The first heavy-hole miniband of a Ge/SiGe superlattice with five layers in 13 nm

At zero in-plane momentum, a heavy hole's envelope u(z) has H = −(d/dz) p (d/dz) + V, with p = (38.1/m) meV nm² for a relative mass m. These model layers repeat without end:

layer | material | d (nm) | V (meV) | m
1 | Si0.3Ge0.7 | 1 | 210 | 0.22
2 | Ge | 5 | 0 | 0.2
3 | Si0.3Ge0.7 | 2 | 210 | 0.22
4 | Ge | 4 | 0 | 0.2
5 | Si0.15Ge0.85 | 1 | 100 | 0.21

Enclose miniband 1 for all Bloch vectors, in meV.

All bounds are rounded outwards (lower ones down, upper ones up). Widths, gaps and percentages come from the printed bounds.

A free (Neumann) cut lets u jump, so it can only lower the levels. A hard (Dirichlet) one forces u = 0, and can only raise them. Neither leaves any dependence on the Bloch vector. Cutting all five interfaces leaves boxes with levels V + p(jπ/d)², from j = 0 if free and j = 1 if hard. Here p ≈ 173.2, 190.5, 173.2, 190.5, 181.43 and pπ²/d² ≈ 1709, 75.2, 427, 118, 1791. Rounded outwards, the free levels start 0, 0 and the hard ones 76, 118.

Cutting through the middles of layers 1 and 3 leaves two wells.

between layers | lowest free levels ≥ | lowest hard levels ≤
1 and 3 | 28.3, 117.0 | 47.4, 188.7
3 and 1 | 39.4 | 53.0

Sorted, these put miniband 1 in [28.3, 47.4] and miniband 2 above 39.4, which doesn't separate them.

Each level is certified by a count. A layer's solution with end values u and w gives ⟨H − E⟩ = a(u² + w²) − 2buw, where q = √(|E − V|/p), a = pq cot qd and b = pq/sin qd (hyperbolic if E < V). Adding these forms gives an exact Schur complement, a cyclic matrix in which neighbouring interfaces couple by −b (the last by +b if u is antiperiodic). So the levels below E number Σ ⌊qd/π⌋, over layers with E > V, plus that matrix's negative pivots (Wittrick–Williams).

By Floquet theory the bottom of miniband 1 is the first periodic level. At E = 33.3, with p and q unrounded in the later columns:

layer | E − V | q | qd | a | b
1 | −176.7 | 1.0101 | 1.010 | 228.429 | 146.896
2 | 33.3 | 0.4181 | 2.090 | −45.569 | 91.761
3 | −176.7 | 1.0101 | 2.020 | 181.196 | 47.232
4 | 33.3 | 0.4181 | 1.672 | −8.119 | 80.060
5 | −66.7 | 0.6063 | 0.606 | 203.135 | 170.771

From the interface before layer 1, the diagonal is 431.564, 182.860, 135.627, 173.077, 195.016 and the corner entry −170.771. These rounded entries have pivots 432, 133, 72.3, 142, 0.23, of the same signs as the exact ones, so the count is 0 + 0 = 0 and the bottom is above 33.3.

The top of miniband 1 is the first antiperiodic level. At E = 36.7:

layer | E − V | q | qd | a | b
1 | −173.3 | 1.0003 | 1.000 | 227.43 | 147.35
2 | 36.7 | 0.4389 | 2.195 | −60.17 | 103.02
3 | −173.3 | 1.0003 | 2.001 | 179.70 | 47.73
4 | 36.7 | 0.4389 | 1.756 | −15.64 | 85.06
5 | −63.3 | 0.5907 | 0.591 | 202.05 | 171.29

From the interface before layer 1, the diagonal is 429.48, 167.26, 119.53, 164.06, 186.41 and the corner entry 171.29. These rounded entries have pivots 429, 117, 28.6, 84.4, −5.7, of the same signs as the exact ones, so the count is 0 + 1 = 1 and the top is below 36.7.

Bisecting on the same count gives the levels for each choice of cut:

cut at | bottom ≥ | top ≤ | excess over the last row's width | time
every interface | 0 | 76 | 2189% | –
every barrier | 28.3 | 47.4 | 475% | 0.1 s
middle of layer 1 only | 29.7 | 42.3 | 280% | 81 ms on average
middle of layer 2 only | 32.9 | 44.9 | 261% | –
middle of layer 3 only | 32.94 | 37.54 | 39% | –
middle of layer 4 only | 32.56 | 36.92 | 31% | –
middle of layer 5 only | 29.22 | 38.17 | 170% | –
no cut | 33.30 | 36.62 | – | 39 ms

The free cut in layer 1 loses about 3.6 at the bottom. Adding γu² just after it and subtracting γu² just before it changes nothing in the uncut crystal, but makes the bound 32.23 at γ = 36, 33.30 at γ = 71 and 14.47 at γ = 140 meV nm. These γ are chosen from the uncut crystal's edge state, as about half, once and twice its p(du/dz)/u ≈ 71.2 there.

With no cut, the bottom is also at most 33.31 and the top at least 36.61, so the width lies in [3.30, 3.32]. Miniband 2 starts in [45.25, 45.26], so the gap above lies in [8.63, 8.65].